Closed walks for free fermions on a tree of six sites

Each site has one fermion mode, and the number of particles is free. Enclose the lowest eigenvalue E₀ of
  (a) H = (−c₁†c₂ − 2c₂†c₃ − c₃†c₄ − 2c₄†c₅ − 2c₄†c₆ + h.c.)
  (b) H = (−c₁†c₂ − c₂†c₃ − c₃†c₄ − c₄†c₅ − c₄†c₆ + h.c.) + c₁†c₁ − c₂†c₂ + c₃†c₃ − c₄†c₄ − c₅†c₅ − c₆†c₆
  (c) H = (−c₁†c₂ − c₂†c₃ + c₃†c₄ − c₄†c₅ − c₄†c₆ + h.c.) − c₁†c₁ + c₂†c₂ + c₃†c₃ + c₄†c₄ − c₅†c₅ − c₆†c₆

Bounds, including intermediate ones, are rounded outwards (lower ones down, upper ones up). Percentages come from the rounded numbers as printed.

(a) Let T be the one-particle matrix. Filling its negative levels gives E₀ = (tr T − S)/2, with S = tr |T|. S is bounded through the traces of powers of T, which are sums over closed walks. Here tr T = 0. Applied to each site's unit vector, T, T² and T³ give
  site 1: (0, −1, 0, 0, 0, 0), (1, 0, 2, 0, 0, 0), (0, −5, 0, −2, 0, 0)
  site 2: (−1, 0, −2, 0, 0, 0), (0, 5, 0, 2, 0, 0), (−5, 0, −12, 0, −4, −4)
  site 3: (0, −2, 0, −1, 0, 0), (2, 0, 5, 0, 2, 2), (0, −12, 0, −13, 0, 0)
  site 4: (0, 0, −1, 0, −2, −2), (0, 2, 0, 9, 0, 0), (−2, 0, −13, 0, −18, −18)
  site 5 (and 6, in another order): (0, 0, 0, −2, 0, 0), (0, 0, 2, 0, 4, 4), (0, −4, 0, −18, 0, 0)
Their squared norms add up to tr T² = 1 + 5 + 5 + 9 + 2·4 = 28, tr T⁴ = 5 + 29 + 37 + 85 + 2·36 = 228 and tr T⁶ = 29 + 201 + 313 + 821 + 2·340 = 2044. By Hölder's inequality, √((tr T²)³/tr T⁴) ≤ S ≤ √(n tr T²) for n sites. That is √(28³/228) ≤ S ≤ √(6·28), or 9.8122 ≤ S ≤ 12.9615.

By the rows' sums of absolute values, every level has a size x between 0 and 5. Sum over the levels a polynomial that is nonnegative there, and whose only odd power is x:
  (x − 2)²(5 − x)(x + 9) = −x⁴ + 57x² − 196x + 180, so S ≤ (−228 + 57·28 + 180·6)/196 = 612/49 ≤ 12.4898
  (x² − 4x + 3)²(x² + 8x + 19) = x⁶ − 23x⁴ + 235x² − 384x + 171, so S ≤ (2044 − 23·228 + 235·28 + 171·6)/384 = 2203/192 ≤ 11.4740
  x(x − 3)²(5 − x)(11x² + 121x + 384) = −11x⁶ + 518x⁴ − 9531x² + 17280x, so S ≥ (11·2044 − 518·228 + 9531·28)/17280 ≥ 9.9101
Finally, E₀ = −S/2.

Hence −5.7370 ≤ E₀ ≤ −4.9550, a gap of 16% of the upper bound's depth below the spectrum's mean (at 0). Numerically (uncertified) E₀ ≈ −5.1775, so the lower bound has 72% of the slack.

(b) Here tr T = −2. Applied to each site's unit vector, T, T² and T³ give
  site 1: (1, −1, 0, 0, 0, 0), (2, 0, 1, 0, 0, 0), (2, −3, 1, −1, 0, 0)
  site 2: (−1, −1, −1, 0, 0, 0), (0, 3, 0, 1, 0, 0), (−3, −3, −4, −1, −1, −1)
  site 3: (0, −1, 1, −1, 0, 0), (1, 0, 3, 0, 1, 1), (1, −4, 3, −5, −1, −1)
  site 4: (0, 0, −1, −1, −1, −1), (0, 1, 0, 4, 2, 2), (−1, −1, −5, −8, −6, −6)
  site 5 (and 6): (0, 0, 0, −1, −1, 0), (0, 0, 1, 2, 2, 1), (0, −1, −1, −6, −4, −3)
So tr T² = 2 + 3 + 3 + 4 + 2·2 = 16, tr T⁴ = 5 + 10 + 12 + 25 + 2·10 = 72 and tr T⁶ = 15 + 37 + 53 + 163 + 2·63 = 394. By Hölder's inequality, √(16³/72) ≤ S ≤ √(6·16), or 7.5424 ≤ S ≤ 9.7980.

Now x ≤ 4:
  (2x − 3)²(4 − x)(x + 7) = −4x⁴ + 139x² − 363x + 252, so S ≤ (−4·72 + 139·16 + 252·6)/363 = 3448/363 ≤ 9.4987
  (2x² − 7x + 5)²(4x² + 28x + 59) = 16x⁶ − 272x⁴ + 2211x² − 3430x + 1475, so S ≤ (16·394 − 272·72 + 2211·16 + 1475·6)/3430 ≤ 9.0222
  x(x − 2)²(4 − x)(x² + 8x + 18) = −x⁶ + 26x⁴ − 232x² + 288x, so S ≥ (394 − 26·72 + 232·16)/288 = 1117/144 ≥ 7.7569
Finally, E₀ = (−2 − S)/2.

Hence −5.5111 ≤ E₀ ≤ −4.8784, a gap of 16% of the upper bound's depth below the spectrum's mean (at −1). Numerically E₀ ≈ −5.2908, so the upper bound has 65% of the slack.

(c) Here tr T = 0. Applied to each site's unit vector, T, T² and T³ give
  site 1: (−1, −1, 0, 0, 0, 0), (2, 0, 1, 0, 0, 0), (−2, −3, 1, 1, 0, 0)
  site 2: (−1, 1, −1, 0, 0, 0), (0, 3, −2, −1, 0, 0), (−3, 5, −6, −3, 1, 1)
  site 3: (0, −1, 1, 1, 0, 0), (1, −2, 3, 2, −1, −1), (1, −6, 7, 7, −1, −1)
  site 4: (0, 0, 1, 1, −1, −1), (0, −1, 2, 4, 0, 0), (1, −3, 7, 6, −4, −4)
  site 5 (and 6): (0, 0, 0, −1, −1, 0), (0, 0, −1, 0, 2, 1), (0, 1, −1, −4, −2, −1)
So tr T² = 2 + 3 + 3 + 4 + 2·2 = 16, tr T⁴ = 5 + 14 + 20 + 21 + 2·6 = 72 and tr T⁶ = 15 + 81 + 137 + 127 + 2·23 = 406. By Hölder's inequality, √(16³/72) ≤ S ≤ √(6·16), or 7.5424 ≤ S ≤ 9.7980.

Now x ≤ 4:
  (2x − 3)²(4 − x)(x + 7) = −4x⁴ + 139x² − 363x + 252, so S ≤ (−4·72 + 139·16 + 252·6)/363 = 3448/363 ≤ 9.4987
  (2x² − 7x + 5)²(4x² + 28x + 59) = 16x⁶ − 272x⁴ + 2211x² − 3430x + 1475, so S ≤ (16·406 − 272·72 + 2211·16 + 1475·6)/3430 ≤ 9.0782
  x(x − 2)²(4 − x)(x² + 8x + 18) = −x⁶ + 26x⁴ − 232x² + 288x, so S ≥ (406 − 26·72 + 232·16)/288 = 1123/144 ≥ 7.7986
Finally, E₀ = −S/2.

Hence −4.5391 ≤ E₀ ≤ −3.8993, a gap of 16% of the upper bound's depth below the spectrum's mean (at 0). Numerically E₀ ≈ −4.3053, so the upper bound has 63% of the slack.